Entropy of a four-state model with exclusions on the square lattice

Each site of the infinite square lattice is in one of the states a, b, c, d. Nearest neighbours may not form the pairs bb, cc, cd or dd, in either order. All allowed configurations have weight 1. Bound κ = lim Z^(1/N), where Z sums these weights on a rectangle of N sites with free boundaries. The entropy per site is ln κ.

Bounds are rounded outwards (lower ones down, upper ones up). Gaps and percentages come from the printed numbers.

Let λₙ and μₙ be the growth factors of Z per row on an open strip and on a cylinder, with rows of n sites. Building Z column by column instead uses a matrix S that is symmetric, because the weights are mirror symmetric. Rayleigh's principle for S, with half of a strip as trial vector, gives κ^(n−m) ≥ λₙ/λₘ for odd m < n, and tr Sⁿ gives κⁿ ≤ μₙ for even n (Calkin–Wilf).

Each growth factor is the top eigenvalue of a transfer matrix T. Rows equivalent under spatial symmetry or exchanging c with d form one class, as do those joined by a slash, which continue alike. Entry (i, j) sums the weights of all rows of class j that can follow one of class i. Rows that are forbidden, or that nothing can follow, are left out.

Strip of 1, on a, b, c: T = [1 1 2; 1 0 2; 1 1 0] has the characteristic factor x³ − x² − 5x − 2, so λ₁ ≈ 2.9354.
Strip of 2, on aa, ab, ac, bc: T = [1 2 4 4; 1 1 4 2; 1 2 2 2; 1 1 2 2] has the characteristic factor x⁴ − 6x³ − 11x² + 2x + 4, so λ₂ ≈ 7.4338. Closing it changes nothing, so μ₂ = λ₂.
Strip of 3, on aaa, aab, aac, aba, abc, aca, acb, bab, bac, bcb, cac/cad, cbc/cbd: T = [1 2 4 1 4 2 4 1 4 2 4 4; 1 1 4 1 4 2 2 0 2 0 4 4; 1 2 2 1 2 2 4 1 2 2 0 0; 1 2 4 0 0 2 4 1 4 2 4 0; 1 2 2 0 0 2 4 1 2 2 0 0; 1 2 4 1 4 0 0 1 4 0 4 4; 1 1 4 1 4 0 0 0 2 0 4 4; 1 0 4 1 4 2 0 0 0 0 4 4; 1 1 2 1 2 2 2 0 2 0 0 0; 1 0 4 1 4 0 0 0 0 0 4 4; 1 2 0 1 0 2 4 1 0 2 0 0; 1 2 0 0 0 2 4 1 0 2 0 0] maps (47, 36, 30, 36, 26, 35, 29, 29, 21, 25, 22, 20) to (896, 681, 574, 676, 486, 660, 553, 545, 401, 475, 420, 384), so 486/26 ≤ λ₃ ≤ 384/20. Numerically, λ₃ ≈ 18.988.
Cylinder of 3, on aaa, aab, aac, abc: T = [1 3 6 12; 1 2 6 8; 1 3 4 8; 1 2 4 6] maps (23, 18, 17, 14) to (347, 273, 257, 211), so 211/14 ≤ μ₃ ≤ 273/18. Numerically, μ₃ ≈ 15.104.
Cylinder of 4, on aaaa, aaab, aaac, aabc, abab, abac, abcb, acac/acad, acbc/acbd, bcbc/bcbd: T = [1 4 8 16 2 8 8 8 16 8; 1 3 8 12 1 6 4 8 12 4; 1 4 6 12 2 6 6 4 8 4; 1 3 6 10 1 4 4 4 8 4; 1 2 8 8 1 4 4 8 8 4; 1 3 6 8 1 6 2 4 4 0; 1 2 6 8 1 2 4 4 8 4; 1 4 4 8 2 4 4 4 8 4; 1 3 4 8 1 2 4 4 8 4; 1 2 4 8 1 0 4 4 8 4] maps (59, 45, 41, 35, 37, 28, 31, 33, 30, 28) to (2641, 2007, 1817, 1547, 1646, 1239, 1376, 1477, 1339, 1238), so 1547/35 ≤ μ₄ ≤ 2641/59. Numerically, μ₄ ≈ 44.427.

Each eigenvalue lies between a Rayleigh quotient and the largest ratio (Tv)ᵢ/vᵢ of a positive vector (Collatz–Wielandt), and what follows uses those enclosures unrounded, or the exact values. The table takes the best m, and gives the least gap so far in ln κ over the entropy, Δ ≈ 0.938 per site. The time at n = 5 includes finding μ₅.
n | m | κ ≥ | κ ≤ | gap/Δ | time
2 | 1 | 2.5324 | 2.7265 | 7.9% | <0.01 s
3 | 1 | 2.5433 | – | 7.4% | <0.01 s
4 | 3 | 2.5532 | 2.5818 | 1.2% | <0.01 s
5 | 3 | 2.5533 | – | 1.2% | 0.02 s
6 | 5 | 2.5534 | 2.5625 | 0.38% | 0.08 s
7 | 5 | 2.5534 | – | 0.38% | 0.07 s
8 | 7 | 2.5535 | 2.5570 | 0.15% | 2 s
9 | 7 | 2.5535 | – | 0.15% | 1 s

Parity matters here: μ₃^(1/3) = 2.472 is below κ.

Altogether 2.5535 ≤ κ ≤ 2.5570, so 0.9374 ≤ ln κ ≤ 0.9389. Averaging each interaction independently, like Pauling, gives κ ≈ 4 × (11/16)² = 1.8906, whose logarithm lies 32% of Δ below the lower bound.